TE gap above band 1 of a hexagonal photonic crystal of round holes, with plane group p6mm

Light in the plane of an infinite crystal obeys −∇·(∇H/ε) = (2πν)² H, for the field perpendicular to the plane, where ν is 1 over the vacuum wavelength. The cell is spanned by two unit vectors 120° apart. With centres in fractional coordinates, ε = 2 in a disc of radius 0.46 centred at (0, 0); and ε = 12 elsewhere. Bound max ν₁(k) and min ν₂(k) over the Brillouin zone.

Bounds, including that on |k|, are rounded outwards (lower ones down, upper ones up). So are the percentages that bound gap/midgap, which come from the printed bounds on ν.

Wave vectors are listed in the reciprocal basis, so exp(2πi G·r) is periodic for integers G = (h, j), and |G|² = (4/3)[h² + hj + j²]. The discs fill f = π×0.46²/(√3/2) ≈ 0.7676 of the cell. So 1/ε has mean 0.4032 and Fourier coefficients (5/12) × f F S, where F = 2J₁(x)/x at x = 2π|G| × radius, and S is the mean of exp(−2πi G·r) over the centres. These are the first few, with each entry calculated from unrounded values:

G | G² | x | F | S | coefficient
(1, 0) | 4/3 | 3.34 | 0.123 | 1 | 0.0393
(1, 1) | 4 | 5.78 | −0.109 | 1 | −0.0347
(2, 0) | 16/3 | 6.67 | −0.031 | 1 | −0.0099
(2, 1) | 28/3 | 8.83 | 0.059 | 1 | 0.0190
(3, 0) | 12 | 10.01 | 0.008 | 1 | 0.0026
(2, 2) | 16 | 11.56 | −0.040 | 1 | −0.0128
(3, 1) | 52/3 | 12.03 | −0.037 | 1 | −0.0118

Write [g] for a function's matrix in the kept plane waves. Ritz's method, with [1/ε], gives upper bounds. By Cauchy–Schwarz, multiplication by a positive g is at least the operator that is [1/g]⁻¹ on those waves and 0 on the rest. Apply that to g = 1/ε − 1/c, with a constant c > 12. The omitted waves then decouple and see ε = c. So replacing [1/ε] by 1/c + [1/g]⁻¹ gives lower bounds, so long as each omitted wave has |k + G|² ≥ cν².

For example, at k = (1/2, 0) keep the two waves with |k + G|² = 1/3, the next having 1. The better standing wave puts 0.7676 − 0.0944 of its squared gradient in the discs, so ν₁² ≤ (1/3)×(0.6732/2 + 0.3268/12), or ν₁ ≤ 0.349. For ν = 0.217, c ≈ 21.24, and the replacement's smaller eigenvalue is 1/c + 1/(0.6732×2.2079 + 0.3268×27.584) ≈ 0.1423, at least ν²/|k|² ≈ 0.1413. So ν₁ ≥ 0.217 there.

Symmetry and time reversal leave 1/12 of the zone, a triangle with corners Γ = (0, 0), M = (1/2, 0) and K = (1/3, 1/3). There |k| ≤ 0.6667, so c = (least omitted |G| − 0.6667)²/0.62², rounded down, serves up to ν = 0.62. The usual inverse rule, [ε]⁻¹, is the limit c → ∞, which has no such guarantee. Where a coarse search puts the edges:

waves | next G² | c | ν₁ at K | ν₂ at M | ν₂ by the inverse rule | time
19 | 28/3 | 14.8 | [0.254, 0.377] | [0.345, 0.382] | 0.363 | 7 ms
61 | 76/3 | 49.6 | [0.289, 0.346] | [0.367, 0.380] | 0.369 | 13 ms
199 | 76 | 168 | [0.293, 0.314] | [0.3708, 0.3772] | 0.371 | 77 ms
595 | 676/3 | 535 | [0.2940, 0.3039] | [0.3723, 0.3759] | 0.372 | 0.9 s

With 595 waves, the symmetry points and corners have:

k | vacuum ν² | ν₁ | ν₂
Γ | 0, 4/3 (×6) | [0.000, 0.001] | [0.584, 0.595]
M | 1/3 (×2) | [0.265, 0.274] | [0.372, 0.376]
K | 4/9 (×3) | [0.294, 0.304] | [0.408, 0.414]

The quadratic form is convex in k. So on a triangle, the top Ritz value in the centre's lowest state is greatest at a corner, and bounds ν₁ from above. Five triangles give ν₁ ≤ 0.337:

corners | its ν there
Γ, M, (1/6, 1/6) | 0.105, 0.327, 0.185
(1/6, 1/6), (1/3, 1/12), (1/4, 1/4) | 0.187, 0.238, 0.268
(1/4, 1/4), (1/3, 1/12), (1/3, 5/24) | 0.265, 0.240, 0.284
(1/4, 1/4), (1/3, 5/24), K | 0.272, 0.283, 0.324
(1/3, 1/12), M, K | 0.256, 0.288, 0.337

For ν₂, take the lower-bound form, replace it by its tangent in k at the centre, and add a large penalty, of rank one, on its own lowest state there. The least eigenvalue is then at most ν₂², and concave in k, so it's least at a corner. Five triangles give ν₂ ≥ 0.339:

corners | its ν there
Γ, (1/4, 0), (1/6, 1/6) | 0.566, 0.474, 0.465
(1/6, 1/6), M, K | 0.447, 0.339, 0.361
(1/4, 0), (1/3, 1/12), (1/6, 1/6) | 0.475, 0.407, 0.472
(1/4, 0), (3/8, 0), (1/3, 1/12) | 0.474, 0.410, 0.411
(3/8, 0), M, (1/3, 1/12) | 0.409, 0.353, 0.410

Now bisect the worst cell repeatedly, each half keeping its parent's bound if that is better.

triangles | max ν₁ ≤ | min ν₂ ≥ | gap/midgap ≥ | time
1 + 1 | 0.368 | 0.311 | not proved | 0.4 s
5 + 5 | 0.337 | 0.339 | 0.5% | 2.4 s
20 + 20 | 0.305 | 0.371 | 19.5% | 9.8 s
80 + 80 | 0.304 | 0.372 | 20.1% | 44 s

So 0.304 < ν < 0.372 has no TE mode. Conversely ν₁ ≥ 0.294 at K and ν₂ ≤ 0.3759 at M, which encloses both edges and limits the ratio to 24.5%. Before rounding, the cutoff's uncertainty in those two levels makes up nearly all of the enclosures' combined width. Those two Ritz states hold 66% and 7.6% of their electric energy where ε = 12.

TM modes fill this gap: band 2 runs from below 0.28 at K to above 0.403 at Γ.

With 301 waves and other sizes:

radius | max ν₁ | min ν₂
0.385 | [0.230, 0.236] | [0.315, 0.323]
0.435 | [0.264, 0.274] | [0.355, 0.362]
0.485 | [0.342, 0.378] | [0.384, 0.389]